A three-state model of the double occupancy of O7 in NH₂CHCHCHCHCHO, bounded by hand

C₅H₇NO is the planar all-trans zigzag NH₂–CH–CH–CH–CH–CH–O, numbered 1 to 7 in that order. Its chain bonds lie in the yz plane at ±30° to +y, with the even atoms towards +z, and all its angles are 120°. It has N1–C2 = 1.36, C2–C3 = 1.37, C3–C4 = 1.44, C4–C5 = 1.37, C5–C6 = 1.46, C6–O7 = 1.22, N–H = 1.01 and C–H = 1.09 Å. Take the Coulomb Hamiltonian Ĥ of 8 π electrons (44 more are frozen) in 7 orbitals: π₁² π₂² π₃² π₄² of Hartree–Fock (RHF) in cc-pVDZ, and the 3 virtual π combinations closest to the STO-3G space. A is the double occupancy of O7, n↑n↓ in its atomic π orbital. Atomic orbitals are the valence STO-3G functions, projected on the active orbitals and Löwdin-orthogonalized.

Keep only the RHF determinant Φ and the normalized parts π₄² → π₅² of ĤΦ and π₂ → π₅ of AΦ. In that order, rounding defines a finite model. With rows separated by semicolons, the energy above Φ's, in 0.01 Eh, is
H = [0, 5, 0; 5, 55, 0; 0, 0, 51],
and A = 0.4647 + 0.01B, with
B = [0, 1, 24; 1, 8, −3; 24, −3, −16].
Enclose ⟨B⟩ in the lowest eigenvector ψ of H, whose eigenvalue is E₀. Bounds are rounded outwards.

The bounds on s² and 2sΔ, and the second proof's energy U, are rounded up before they are used. Widths and the percentage come from the printed numbers.

Without its first row and column, H has Gershgorin discs that start at 55 and 51. By interlacing, its second eigenvalue is at least β = 51. The discs of B give −43 ≤ B ≤ 25. A trial vector with mean energy U and variance σ² is within an angle of ψ whose sine s obeys s² ≤ σ²/(σ² + (β − U)²). If B has mean b and variance Δ² in it, splitting ψ along and across it gives b − 2sΔ − s²(b + 43) ≤ ⟨B⟩ ≤ b + 2sΔ + s²(25 − b).

Φ itself has U = b = 0, σ² = 5² = 25 and Δ² = 1² + 24² = 577. So s² ≤ 25/(25 + 51²) ≈ 0.00953, 2sΔ ≤ 4.69, and ⟨B⟩ lies in [−6, 5].

First-order perturbation theory gives (1, −5/55, 0/51), and 20 times that rounds to v = (20, −2, 0). Then v·v = 404, Hv = (−10, −10, 0) and Bv = (−2, 4, 486), so U = −180/404 ≈ −0.445545, σ² = 200/404 − U² ≈ 0.29654, b = −48/404 ≈ −0.119 and Δ² = 236216/404 − b² ≈ 584.7. So s² ≤ 0.29654/(0.29654 + 51.446²) ≈ 0.000113, 2sΔ ≤ 0.515, and ⟨B⟩ lies in [−0.7, 0.4].

Correcting each entry but the first by its residual over H_ii − U gives (20, −2 + 10.9/55.4, 0/51.4), and 5 times that rounds to v = (100, −9, 0). Then v·v = 10081, Hv = (−45, 5, 0) and Bv = (−9, 28, 2427), so U = −4545/10081 ≈ −0.4508481301, σ² = 2050/10081 − U² ≈ 8.8806×10⁻⁵, b = −1152/10081 ≈ −0.114 and Δ² = 5891194/10081 − b² ≈ 584.4. So s² ≤ 8.8806×10⁻⁵/(8.8806×10⁻⁵ + 51.451²) ≈ 3.36×10⁻⁸, 2sΔ ≤ 0.00887, and ⟨B⟩ lies in [−0.124, −0.105].

A second proof needs no gap. If H + λB − L is positive, its mean in ψ gives λ⟨B⟩ ≥ L − E₀ ≥ L − U, with U = −0.45084 from the last v. Each L is just under the lowest eigenvalue of H + λB, found numerically, at the best of 12 round λ of each sign. For λ = 0.001 and L = −0.45098 that matrix is [0.45098, 5.001, 0.024; 5.001, 55.45898, −0.003; 0.024, −0.003, 51.43498]. Eliminating from the last row up, exactly but shown rounded, leaves [0.450969, 5.001001; 5.001001, 55.45898], and finally 0.450969 − 5.001001²/55.45898 ≈ 5×10⁻⁶. All pivots are positive, so ⟨B⟩ ≥ (−0.45098 + 0.45084)/0.001 = −0.14.

For λ = −0.001 and L = −0.45075 that matrix is [0.45075, 4.999, −0.024; 4.999, 55.44275, 0.003; −0.024, 0.003, 51.46675]. Eliminating from the last row up, exactly but shown rounded, leaves [0.450739, 4.999001; 4.999001, 55.44275], and finally 0.450739 − 4.999001²/55.44275 ≈ 3×10⁻⁶. All pivots are positive, so ⟨B⟩ ≤ (−0.45075 + 0.45084)/(−0.001) = −0.09.

The first proof's best interval is 2.6 times narrower than the second's. Together they put ⟨B⟩ in [−0.124, −0.105], and this model's ⟨A⟩ in [0.46346, 0.46365]. Diagonalization (uncertified) gives E₀ = −0.45085, a second eigenvalue of 51.0 against β = 51, and ⟨B⟩ = −0.114, of whose size the width is 17%. With all ¹A′ states of these orbitals, ⟨A⟩ would be 0.330; the bounds cover neither the truncation nor the rounding.